The Jordan–Wigner solution of an XY model with three-spin terms on a hexagon

Each site has a spin ½ with Pauli matrices X, Y, Z, and a string is a product of these. Enclose the lowest eigenvalue E₀ of
  (a) H = −X₁X₂ − 3X₂X₃ − X₃X₄ − 3X₄X₅ − X₅X₆ − 3X₁X₆ − Y₁Y₂ − Y₂Y₃ − Y₃Y₄ − Y₄Y₅ − Y₅Y₆ − Y₁Y₆ + X₁Z₂X₃ − 2X₂Z₃X₄ + X₃Z₄X₅ − 2X₄Z₅X₆ + X₁X₅Z₆ − 2Z₁X₂X₆
  (b) H = X₁X₂ + X₂X₃ + X₃X₄ + X₄X₅ + X₅X₆ + X₁X₆ + Y₁Y₂ + Y₂Y₃ + Y₃Y₄ + Y₄Y₅ + Y₅Y₆ + Y₁Y₆ + X₁Z₂X₃ + X₂Z₃X₄ + X₃Z₄X₅ + X₄Z₅X₆ + X₁X₅Z₆ + Z₁X₂X₆

Bounds, including intermediate ones, are rounded outwards (lower ones down, upper ones up). Percentages come from the rounded numbers as printed.

(a) Let aⱼ = Z₁⋯Zⱼ₋₁Xⱼ and bⱼ = Z₁⋯Zⱼ₋₁Yⱼ, which all anticommute and square to 1. The parity Π = Z₁Z₂Z₃Z₄Z₅Z₆ commutes with H. Then X₁X₂ = ia₂b₁, X₂X₃ = ia₃b₂, X₃X₄ = ia₄b₃, X₄X₅ = ia₅b₄, X₅X₆ = ia₆b₅, X₁X₆ = −ia₁b₆Π, Y₁Y₂ = ia₁b₂, Y₂Y₃ = ia₂b₃, Y₃Y₄ = ia₃b₄, Y₄Y₅ = ia₄b₅, Y₅Y₆ = ia₅b₆, Y₁Y₆ = −ia₆b₁Π, X₁Z₂X₃ = ia₃b₁, X₂Z₃X₄ = ia₄b₂, X₃Z₄X₅ = ia₅b₃, X₄Z₅X₆ = ia₆b₄, X₁X₅Z₆ = −ia₁b₅Π, Z₁X₂X₆ = −ia₂b₆Π. So H = Σ Mⱼₖ iaⱼbₖ in each sector. Rotating the a's and the b's separately makes M diagonal, so the levels are Σ ±ε over its singular values ε. The level −Σε has Π = sign det M, and each change of a sign flips Π.

For Π = 1, M = [[0, −1, 0, 0, −1, 3], [−1, 0, −1, 0, 0, 2], [1, −3, 0, −1, 0, 0], [0, −2, −1, 0, −1, 0], [0, 0, 1, −3, 0, −1], [1, 0, 0, −2, −1, 0]] and MMᵀ = [[11, 6, 3, 3, −3, 1], [6, 6, −1, 1, −3, −1], [3, −1, 11, 6, 3, 3], [3, 1, 6, 6, −1, 1], [−3, −3, 3, −1, 11, 6], [1, −1, 3, 1, 6, 6]], with characteristic polynomial x⁶ − 51x⁵ + 897x⁴ − 6357x³ + 17415x² − 18537x + 5476 = (x² − 9x + 4)(x² − 21x + 37)². Its roots x = ε² give
  ε² = 9/2 − √65/2, so 0.684 < ε < 0.685
  ε² = 9/2 + √65/2, so 2.92 < ε < 2.921
  ε² = 21/2 − √293/2, so 1.393 < ε < 1.394, twice
  ε² = 21/2 + √293/2, so 4.365 < ε < 4.366, twice
As det M = −74, the lowest mode must be excited. The lowest level is at least −1.394 − 1.394 − 2.921 − 4.366 − 4.366 + 0.684 = −13.757 and at most −13.751.

For Π = −1, M = [[0, −1, 0, 0, 1, −3], [−1, 0, −1, 0, 0, −2], [1, −3, 0, −1, 0, 0], [0, −2, −1, 0, −1, 0], [0, 0, 1, −3, 0, −1], [−1, 0, 0, −2, −1, 0]] and MMᵀ = [[11, 6, 3, 1, 3, −1], [6, 6, −1, 1, 1, 1], [3, −1, 11, 6, 3, 1], [1, 1, 6, 6, −1, 1], [3, 1, 3, −1, 11, 6], [−1, 1, 1, 1, 6, 6]], with characteristic polynomial x⁶ − 51x⁵ + 921x⁴ − 6901x³ + 17751x² − 2625x + 100 = (x − 20)(x − 5)(x² − 13x + 1)². Its roots x = ε² give
  ε² = 20, so ε = 2√5
  ε² = 5, so ε = √5
  ε² = 13/2 − √165/2, so 0.278 < ε < 0.279, twice
  ε² = 13/2 + √165/2, so 3.594 < ε < 3.595, twice
As det M = −10, no mode need be excited. The lowest level is at least −0.279 − 0.279 − √5 − 3.595 − 3.595 − 2√5 = −1937/250 − 3√5 ≥ −14.457 and at most −14.452.

So −14.457 ≤ E₀ ≤ −14.452, and the ground state has Π = −1. The term-by-term bound, −27, is 87% deeper than this lower bound.

(b) For Π = 1, M = [[0, 1, 0, 0, −1, −1], [1, 0, 1, 0, 0, −1], [1, 1, 0, 1, 0, 0], [0, 1, 1, 0, 1, 0], [0, 0, 1, 1, 0, 1], [−1, 0, 0, 1, 1, 0]] and MMᵀ = [[3, 1, 1, 0, −1, −1], [1, 3, 1, 1, 0, −1], [1, 1, 3, 1, 1, 0], [0, 1, 1, 3, 1, 1], [−1, 0, 1, 1, 3, 1], [−1, −1, 0, 1, 1, 3]], with characteristic polynomial x⁶ − 18x⁵ + 123x⁴ − 404x³ + 675x² − 546x + 169 = (x − 1)²(x² − 8x + 13)². Its roots x = ε² give
  ε² = 1, so ε = 1, twice
  ε² = 4 − √3, so 1.505 < ε < 1.506, twice
  ε² = 4 + √3, so 2.394 < ε < 2.395, twice
As det M = 13, no mode need be excited. The lowest level is at least −1 − 1 − 1.506 − 1.506 − 2.395 − 2.395 = −9.802 and at most −9.798.

For Π = −1, M = [[0, 1, 0, 0, 1, 1], [1, 0, 1, 0, 0, 1], [1, 1, 0, 1, 0, 0], [0, 1, 1, 0, 1, 0], [0, 0, 1, 1, 0, 1], [1, 0, 0, 1, 1, 0]] and MMᵀ = [[3, 1, 1, 2, 1, 1], [1, 3, 1, 1, 2, 1], [1, 1, 3, 1, 1, 2], [2, 1, 1, 3, 1, 1], [1, 2, 1, 1, 3, 1], [1, 1, 2, 1, 1, 3]], with characteristic polynomial x⁶ − 18x⁵ + 111x⁴ − 316x³ + 447x² − 306x + 81 = (x − 9)(x − 3)²(x − 1)³. Its roots x = ε² give
  ε² = 9, so ε = 3
  ε² = 3, so ε = √3, twice
  ε² = 1, so ε = 1, three times
As det M = −9, no mode need be excited. The lowest level is −1 − 1 − 1 − √3 − √3 − 3 = −6 − 2√3 ≈ −9.4641.

So −9.802 ≤ E₀ ≤ −9.798, and the ground state has Π = 1. The term-by-term bound, −18, is 84% deeper than this lower bound.